Moment hierarchy for the transverse-field Ising antiferromagnet on a four-coordinated cubic net, J = (0.5, 1), h = 0.4

Spins 1/2 with Pauli matrices X, Y, Z sit on an infinite four-coordinated cubic net. Its 3D cell has twelve sites (A1 to A12), and A9(1,0,1) is A9 shifted by (1,0,1) cells. Each cell's 24 bonds form two symmetry classes:
class 1, J₁ = 0.5: A1–A2, A1–A7, A2–A4, A3–A10, A3–A12, A4–A7, A5–A6, A5–A8, A6–A9, A8–A9, A10–A11, A11–A12 (making squares)
class 2, J₂ = 1: A1–A3, A1–A9(1,0,1), A2–A5, A2–A12, A3–A9(0,0,1), A4–A6, A4–A10(1,1,0), A5–A12(0,1,0), A6–A10(0,0,−1), A7–A8(1,0,1), A7–A11(1,1,0), A8–A11(0,1,0) (making chains)
H = Σ J ZᵢZⱼ − h Σ Xᵢ counts each bond once, with h = 0.4. Bound the ground-state energy per site, e.

Bounds and proved ranges are rounded outwards (lower ends down, upper ends up), and a tiny safety margin can shift even round values. Gaps and percentages come from the printed numbers.

Let z₁, z₂ be the means of ⟨ZZ⟩ over each class and x that of ⟨X⟩ over the sites. Then e = 0.5 z₁ + z₂ − 0.4 x. Squares give a first bound. Products are symmetrized, so that anticommuting strings cancel, and a string outside H is bounded by ±1.
Call A1 site 0 and A2, A7, A3, A9(1,0,1) sites 1 to 4, with T₁ = Z₀Z₁+Z₀Z₂, T₂ = Z₀Z₃+Z₀Z₄ and T₃ = X₀. For V = 3.1 + 0.5 T₁ + T₂ − 0.8 T₃,
  0 ≤ V² = 9.61 + 3.1 T₁ + 6.2 T₂ − 4.96 T₃ + 0.25 T₁² + T₁T₂ − 0.8 T₁T₃ + T₂² − 1.6 T₂T₃ + 0.64 T₃².
On average T₁ = 2z₁, T₂ = 2z₂, T₃ = x, T₁² ≤ 4, T₁T₂ ≤ 4, T₁T₃ = 0, T₂² ≤ 4, T₂T₃ = 0 and T₃² = 1, so 6.2 z₁ + 12.4 z₂ − 4.96 x ≥ −19.25.
Multiplying by 5/62 gives e ≥ −1.5525.

Any state bounds e from above. These repeat a unit along the given cell vectors, perhaps with commuting or disjoint gates on top, so that interval arithmetic can evaluate them on the infinite lattice.
optimized unit | repeated by | e ≤
24 unentangled spins | (1,1,2) (1,0,0) (0,1,0) | −1.2100
24 spins with 48 commuting gates exp(−iθSᶻSᶻ), one a bond, in local axes | (1,1,2) (1,0,0) (0,1,0) | −1.2110
two 12-site clusters | (1,1,2) (1,0,0) (0,1,0) | −1.2109
two 12-site clusters joined by six 4-site gates | (1,1,2) (1,0,0) (0,1,0) | −1.2110

The matrix ⟨P†Q⟩ over any list of operators is positive semidefinite in every state. A ground state averaged over symmetries keeps its energy, so entries can be equated under translations and 24 point operations, and many vanish or coincide by spin symmetries and time reversal. Optimizing over the remaining entries, or moments, is a semidefinite program, whose dual certificate is verified in interval arithmetic. The list is centred on A1, with 1 included, and reach is the sum of an operator's sites' distances from the centre, in bonds. For example, with A1, A2, A3, A7 as sites 0 to 3, the matrix's real part includes
P \ Q | Z₀ | Z₁ | Z₂ | Z₃ | iY₀
Z₀ | 1 | z₁ | z₂ | z₁ | x
Z₁ | z₁ | 1 | ⟨Z₁Z₂⟩ | ⟨Z₁Z₃⟩ | 0
Z₂ | z₂ | ⟨Z₁Z₂⟩ | 1 | ⟨Z₂Z₃⟩ | 0
Z₃ | z₁ | ⟨Z₁Z₃⟩ | ⟨Z₂Z₃⟩ | 1 | 0
iY₀ | x | 0 | 0 | 0 | 1

rung | operators added (how many) | moments | e ≥ | relative gap to −1.2110 | uncertified z₁, z₂, x | seconds
1 | X, Y, Z to reach 1 (15); H's own bond strings to reach 1 (4) | 25 | −1.5336 | 27% | −0.98, −0.98, 0.17 | <0.1
2 | X, Y, Z to reach 2 (42); H's own bond strings to reach 3 (16) | 146 | −1.5302 | 26% | −0.98, −0.98, 0.15 | <0.1
3 | other Pauli strings on bonds to reach 1 (32) | 272 | −1.5269 | 26% | −0.98, −0.98, 0.14 | <0.1
4 | products of spins two steps apart to reach 2 (135) | 1019 | −1.5268 | 26% | −0.98, −0.98, 0.13 | 0.8
5 | three-spin products to reach 2 (162) | 1174 | −1.5268 | 26% | −0.98, −0.98, 0.13 | 2
6 | X, Y, Z to reach 3 (96); H's own bond strings to reach 5 (40) | 4021 | −1.3000 | 7.3% | −0.85, −0.80, 0.19 | 15
Three-spin products live on connected triples.

Starting from rung 5's −1.5268, each group of operators is either dropped or extended by one shell, and the extensions' gains were used to choose rung 6:
operators | e ≥ if dropped | next reach (how many) | moments | e ≥ if extended
X, Y, Z | −1.5268 | 3 (96) | 3022 | −1.3007
H's own bond strings | −1.5268 | 5 (40) | 2142 | −1.5268
other Pauli strings on bonds | −1.5268 | not run | – | –
products of spins two steps apart | −1.5268 | not run | – | –
three-spin products | −1.5268 | not run | – | –
Of the extensions that were run, that of X, Y, Z gains most, 0.2261 or 72% of that rung's gap.

Rung 6 raises the −1.5525 worked out above to −1.3000, with a separate certificate that isn't printed. So −1.3000 ≤ e ≤ −1.2110. Diagonalizing 12 sites with periods (1,0,0) (0,1,0) (0,0,1) gives an uncertified −0.8063, which the upper bound rules out for the infinite lattice. Minimizing and maximizing a mean under rung 5 and e ≤ −1.2110 bounds it too.
symmetry-averaged mean | rung 6, uncertified | best trial state | proved range
z₁ | −0.848 | −0.936 | ≤ −0.339
z₂ | −0.799 | −0.655 | ≤ −0.621
x | 0.192 | 0.222 | −0.328 to 0.614
ZZ on A1–A4 (2 steps) | 0.807 | not run | ≥ −0.287
ZZ on A1–A12 (2 steps) | 0.722 | not run | ≥ 0.338
ZZ on A1–A6 (3 steps) | −0.656 | not run | ≤ 0.289
ZZ on A1–A5(0,−1,0) (3 steps) | −0.468 | not run | not run
ZZ on A1–A8(0,−1,0) (4 steps) | 0.375 | not run | not run

At other values of h, rung 5 and a state with commuting gates, its repeating unit and angles chosen afresh for each row, give these bounds, beside the rung's uncertified means:
h | e ≥ | e ≤ | relative gap | z₁ | z₂ | x | ZZ on A1–A4
0 | −1.5001 | −1.1666 | 29% | −1.00 | −1.00 | 0.00 | 1.00
0.2 | −1.5067 | −1.1777 | 28% | −1.00 | −1.00 | 0.07 | 1.00
0.6 | −1.5603 | −1.2657 | 23% | −0.96 | −0.96 | 0.20 | 0.96
0.8 | −1.6077 | −1.3404 | 20% | −0.93 | −0.93 | 0.27 | 0.93
1.2 | −1.7460 | −1.5433 | 13% | −0.82 | −0.83 | 0.42 | 0.82